The first gap of a non-separable three-dimensional optical lattice, without searching the zone

An atom in the infinite continuum has H = −(∂x² + 2∂y² + 1.5∂z²) + V, of period 2π in each coordinate, with

V = −C₁ − 1.5 C₂ − 1.5 C₃ − 1.5 C₄ − 1.5 C₅
C₁ = cos x
C₂ = cos y
C₃ = cos z
C₄ = cos y cos z
C₅ = cos 2x cos 2z

All quantities are dimensionless, and Eₙ(k) is the nth Bloch level. Bound Δ = min E₂(k) − max E₁(k).

Bounds are rounded outwards (lower ones down, upper ones up). Percentages and bounds on Δ come from the printed numbers.

First compare with separable potentials. For factors in [−1, 1], a product falls short of 1 by at most the sum of their shortfalls, and is at most the mean of their squares. Both bounds are exact at the origin:

−1 + cos y + cos z ≤ C₄ ≤ 1/2 + (1/4) cos 2y + (1/4) cos 2z
−1 + cos 2x + cos 2z ≤ C₅ ≤ 1/2 + (1/4) cos 4x + (1/4) cos 4z
V ≥ V₋ = −1.5 − cos x − 0.375 cos 4x − 1.5 cos y − 0.375 cos 2y − 1.5 cos z − 0.375 cos 2z − 0.375 cos 4z
V ≤ V₊ = 3 − cos x − 1.5 cos 2x − 3 cos y − 3 cos z − 1.5 cos 2z

Their bands are sums of one-dimensional bands, whose edges are periodic or antiperiodic levels. Leaving out the constants:

axis | V₋: band 1 starts above | V₋: band 2 starts above | V₊: band 1 ends below
x | −0.385 | 0.592 | −0.887
y | −0.527 | 1.146 | −1.392
z | −0.655 | 0.978 | −2.208

So E₁ ≤ 3 − 0.887 − 1.392 − 2.208 = −1.487 and, exciting along x, E₂ ≥ −1.5 + 0.592 − 0.527 − 0.655 = −2.09. These bounds overlap, so they don't decide whether there is a gap.

Next put walls at x, y, z = ±π. Every Bloch state is allowed by free (Neumann) walls, and every state within hard (Dirichlet) walls obeys any Bloch condition. So at all k, E₂ is at least the second free level N₂, and E₁ at most the first hard level D₁. The box's states separate by parity. Term by term, V ≥ v = −(1×1 + 1.5×1 + 1.5×1 + 1.5×1 + 1.5×1) = −7.

The factor cosⁿ(x/2) vanishes on the walls, and has ⟨−∂x²⟩ = n²/(8n − 4) and ⟨cos hx⟩ = n!²/[(n − h)!(n + h)!]. The product with n = 3, 2 and 3 has kinetic energy 9/20 + 2/3 + 27/40, and ⟨C₁⟩ = 3/4, ⟨C₂⟩ = 2/3, ⟨C₃⟩ = 3/4, ⟨C₄⟩ = 1/2 and ⟨C₅⟩ = 9/100. So D₁ ≤ −1.968.

N₂ is the least of the second all-even free level and the other parities' lowest ones.

In large bases of sines and cosines, Ritz's method and a Schur complement, with V ≥ −7 on the omitted functions, give:

walls | first function | its energy | lowest level | second level
free | 1 | 0 | [−2.183, −2.182] | [−0.544, −0.543]
free | sin(z/2) | 1.125 | [0.075, 0.076] | –
free | sin(y/2) | 1.25 | [0.155, 0.156] | –
free | sin(x/2) | 0.75 | [−1.02758, −1.02757] | –
free | sin(y/2) sin(z/2) | 2 | [1.436, 1.437] | –
free | sin(x/2) sin(z/2) | 1.875 | [0.837, 0.838] | –
free | sin(x/2) sin(y/2) | 2 | [1.227, 1.228] | –
free | sin(x/2) sin(y/2) sin(z/2) | 2.75 | [2.295, 2.296] | –
hard | cos(x/2) cos(y/2) cos(z/2) | −1.25 | [−2.11390, −2.11389] | –

So N₂ ≥ −1.02758, from the sin(x/2) level, D₁ ≤ −2.11389, and Δ ≥ 1.08631. Conversely, E₂ ≤ −1.02757 at k = (1/2, 0, 0) and E₁ ≥ −2.11390 at (1/2, 1/2, 1/2), so Δ ≤ 1.08633. Reflected in the walls, a box's states are Bloch states, and here the walls lose nothing within the precision. Smaller bases, with at least one function for each level, fall short of that upper bound on Δ as follows.

kinetic energy up to | free functions | N₂ ≥ | D₁ ≤ | Δ ≥ | relative shortfall | time
1 | 9 | −5.71 | −1.24 | −4.47 | 511% | 69 ms
2.5 | 21 | −4.47 | −1.24 | −3.23 | 397% | 0.2 s
5 | 48 | −2.21 | −1.65 | −0.56 | 152% | 0.1 s
10 | 115 | −1.06 | −2.02 | 0.96 | 12% | 95 ms
20 | 287 | −1.0283 | −2.1100 | 1.0817 | 0.43% | 0.1 s
40 | 754 | −1.02758 | −2.11388 | 1.08630 | 0.0028% | 0.4 s

Moving one pair of walls to 0 and 2π gives N₂ ≥ −2.162 and D₁ ≤ −0.97 for x; N₂ ≥ −2.147 and D₁ ≤ 0.238 for y; N₂ ≥ −2.171 and D₁ ≤ 0.238 for z. Each of these fails to separate the bands.